A nuclear rotor with a frozen quasiparticle at spin 17/2: bounds from sums of squares

A rigid core with rotational constants a_k = 6, 1, 2 carries a fixed angular momentum j = (0, 0, 9/2). Its energy is Σ a_k (S_k − j_k)², less the constant 40.5. On the 18 states of S = 17/2, with [S_x, S_y] = iS_z,
H = 6 S_x² + S_y² + 2 S_z² − 18 S_z.
Bound the lowest eigenvalue E.

Bounds are rounded outwards (lower ones down, upper ones up). Gaps and percentages come from the printed numbers, unless stated otherwise.

A coherent state along the unit vector n has ⟨S_x²⟩ = 68 n_x² + 4.25, so ⟨H⟩ = 408 n_x² + 68 n_y² + 136 n_z² − 153 n_z + 38.25. At n = (0, 0, 1), E ≤ 21.3. At the unrounded minimum the curvatures of ⟨H⟩/S are 2.000 and 82.00, so harmonic fluctuations would lower its 21.25 by (√82.00 − √2.000)²/4, to 6.65 (uncertified). With m the projection on the unrounded best n, the states m = 15/2 and 13/2 lie 42.0 and 81.0 above m = 17/2, and |⟨17/2|H|13/2⟩| ≈ 29.2. Mixing m ≥ 13/2 gives E ≤ 11.85, m ≥ 9/2 gives E ≤ 8.95 and m ≥ 1/2 gives E ≤ 7.71.

Berezin–Lieb. H is an integral over coherent-state projectors, which resolve the identity, of a function found by S_x → 9.5 n_x and S_x² → 9.5·10 n_x² − 4.75. So E is at least that function's minimum on the sphere. The function is 570 n_x² + 95 n_y² + 190 n_z² − 171 n_z − 42.75. Adding −95 (n² − 1) and completing squares, E ≥ −42.75 + 95 − 85.5²/95 ≥ −24.7.

Real squares. Adding −1 times the Casimir S_x² + S_y² + S_z² = 80.75 gives H − 80.75 = 5 S_x² + S_z² − 18 S_z. Completing each square, E ≥ 80.75 − 9² ≥ −0.3. Equality would need the sharp values S_x = 0 and S_z = 9, against ΔS_x ΔS_y ≥ |⟨S_z⟩|/2 = 4.5.

Complex squares are positive too, and bring in the commutators:
A = 5.13 S_x + 0.8 iS_y, A†A = 26.3169 S_x² + 0.64 S_y² − 4.104 S_z,
B = 1.13 S_z − 8.6, B†B = 1.2769 S_z² − 19.436 S_z + 73.96.
With −0.87 times the Casimir,
H − 70.2525 = 5.13 S_x² + 0.13 S_y² + 1.13 S_z² − 18 S_z = A†A/5.13 + B†B/1.13 + r S_y² − 8.6²/1.13,
where r = 0.13 − 0.8²/5.13 ≈ 0.0052 > 0. So E ≥ 70.2525 − 8.6²/1.13 ≥ 4.80.

Diagonalization gives E ≤ 7.6477, which is about 13.6 below the best coherent state's 21.25. Gaps are shares of that 13.6. The ground state's unrounded moments give ⟨A†A/5.13⟩ ≈ 0.92, ⟨B†B/1.13⟩ ≈ 1.8 and ⟨r S_y²⟩ ≈ 0.082. The harmonic estimate is too low by 7.3%. The best sums of squares of polynomials of degree d in the spin give these bounds, beside the (uncertified) moments of their dual solutions. Each row has its own certificate, which isn't printed, so d = 1 can beat the rounded squares above.
d | operators | E ≥ | gap | ⟨S_x²⟩ | ⟨S_y²⟩ | ⟨S_z²⟩ | ⟨S_z⟩ | time
1 | 4 | 4.9328 | 20% | 0.62 | 23.14 | 56.99 | 7.55 | 30 ms
2 | 9 | 7.6427 | 0.037% | 1.03 | 15.68 | 64.04 | 7.91 | 60 ms
3 | 16 | 7.6476 | 0.00074% | 1.03 | 15.65 | 64.07 | 7.91 | 0.1 s
exact | – | 7.6476 | – | 1.03 | 15.65 | 64.07 | 7.91 | –

For other spins, with the linear terms multiplied by S/8.5, the energy, that scale and each method's gap are below. The row S = 17/2 uses the figures above, and the others unrounded ones.
S | E ≤ | scale | Berezin–Lieb | real squares | d = 1 | d = 2
2 | 4.1 | 2.49 | 436% | 101% | 55% | ≤0.01%
4 | 6.4 | 5.72 | 309% | 76% | 34% | 0.083%
17/2 | 7.7 | 13.6 | 238% | 58% | 20% | 0.037%
17 | −3.8 | 29.3 | 203% | 48% | 13% | 0.026%
34 | −78.9 | 61.9 | 184% | 40% | 7.9% | 0.018%